The magnetization curve of the spin-3/2 Heisenberg sawtooth chain

Each cell n ∈ ℤ has spins aₙ and bₙ of length 3/2 (ħ = 1), and

H = H₀ − h Sᶻ_total, with H₀ = Σₙ [aₙ·bₙ + bₙ·aₙ₊₁ + 0.75 aₙ·aₙ₊₁].

Bound M, the ground state's Sᶻ per cell, for h ≥ 0.

Bounds on energies, M and h are rounded outwards (lower ones down, upper ones up). Widths come from the printed bounds.

Let e(h) be the ground-state energy per cell. At h = 4.2, the translates of

K = a₁·b₁ + b₁·a₂ + 0.75 a₁·a₂ − 2.1 aᶻ₁ − 2.1 aᶻ₂ − 4.2 bᶻ₁

add up to H. The lowest sectors of K begin at −8.173 for total Sᶻ = ½ (12 states), −9.1125 for 3/2 (10), −8.9625 for 5/2 (6) and −8.0625 for 7/2 (3). So e(4.2) ≥ −9.1125.

Below, L ≤ e comes in the same way from clusters of up to five spins, with the best added operator that cancels between translates. These are separate certificates, which are not printed, and L(4.2) = −8.816 improves on the bound from K. A matrix-product state with ⟨H₀⟩ ≤ ε and magnetization m (both rounded safely) gives e ≤ U = ε − hm, rounded up. Reversing all spins shows that M ≥ 0 for h > 0. A ground state at h is a trial state at h′, so (h′ − h)M ≤ U(h) − L(h′), and the best h′ on each side gives the last column. A cluster certificate proves M = 3 for h > 7.501.

h | ε | m | U | L | proved M
0 | −4.4847 | 0 | −4.4847 | −4.559 | within ±0.41
0.6 | −4.3537 | 0.4999 | −4.6536 | −4.729 | 0.15 to 0.67
1.2 | −4.2013 | 0.6506 | −4.982 | −5.052 | 0.42 to 0.98
1.8 | −3.6715 | 1 | −5.4715 | −5.569 | 0.69 to 1.21
2.4 | −3.3731 | 1.1308 | −6.087 | −6.192 | 0.86 to 1.50
3 | −2.4193 | 1.5 | −6.9193 | −6.99 | 1.21 to 1.59
3.6 | −2.4193 | 1.5 | −7.8193 | −7.886 | 1.38 to 1.67
4.2 | −2.0506 | 1.5884 | −8.7218 | −8.816 | 1.44 to 1.96
4.8 | −0.5198 | 1.9337 | −9.8015 | −9.894 | 1.64 to 2.19
5.4 | 0.5596 | 2.1454 | −11.0255 | −11.113 | 1.88 to 2.41
6 | 1.7516 | 2.3545 | −12.3754 | −12.469 | 2.10 to 2.57
6.6 | 3.1023 | 2.5689 | −13.8524 | −13.914 | 2.30 to 2.77
7.2 | 4.5491 | 2.7785 | −15.4561 | −15.513 | 2.57 to 2.93
7.8 | 6.1875 | 3 | −17.2125 | −17.2125 | 3

The trial states stay at m ≈ 3/2 (1/2 of saturation) from h = 3 to 3.6, but with U − L up to 0.0707 there, M is held only loosely. The trial state at h = 3 has, averaged over n, ⟨aᶻₙ⟩ = 0.100, ⟨bᶻₙ⟩ = 1.400, ⟨aₙ·bₙ⟩ = −0.280, ⟨bₙ·aₙ₊₁⟩ = −0.280 and ⟨aₙ·aₙ₊₁⟩ = −2.481.

At h = 3.6, the rows 3 and 4.2 give (−6.99 + 7.8193)/0.6 ≤ M ≤ (−7.8193 + 8.816)/0.6. That interval depends on the cluster (a run of sites in the order a₁, b₁, a₂, …) as follows.

best of up to three clusters of each length, by the sum of both L | L(3) | L(4.2) | M(3.6) | width, as a part of saturation | time
a₁b₁a₂ | −7.313 | −9.1125 | 0.84 to 2.16 | 44% | 0.2 s
a₁…b₂ | −7.313 | −9.113 | 0.84 to 2.16 | 44% | 0.5 s
first table (up to 5 spins) | −6.99 | −8.816 | 1.38 to 1.67 | 9.7% | 3 s

The rounded table can't prove an exactly flat plateau, but it limits how wide one can be. A state of magnetization M has ⟨H₀⟩ ≥ L + hM for every row of the first table. To be a ground state it must lie at or below every trial energy, which is possible only between the fields listed here for chosen values of M.

M | ⟨H₀⟩ ≥ | lowest h | highest h
0 | −4.559 | 0 | (−4.3537 + 4.559)/0.4999 ≤ 0.42
1 | −3.769 | (−3.769 + 4.2013)/(1 − 0.6506) ≥ 1.23 | (−2.4193 + 3.769)/(1.5 − 1) ≤ 2.70
3/2 | −2.486 | (−2.486 + 3.3731)/(1.5 − 1.1308) ≥ 2.40 | (−0.5198 + 2.486)/(1.9337 − 1.5) ≤ 4.54
2 | −0.294 | (−0.294 + 2.0506)/(2 − 1.5884) ≥ 4.26 | (1.7516 + 0.294)/(2.3545 − 2) ≤ 5.78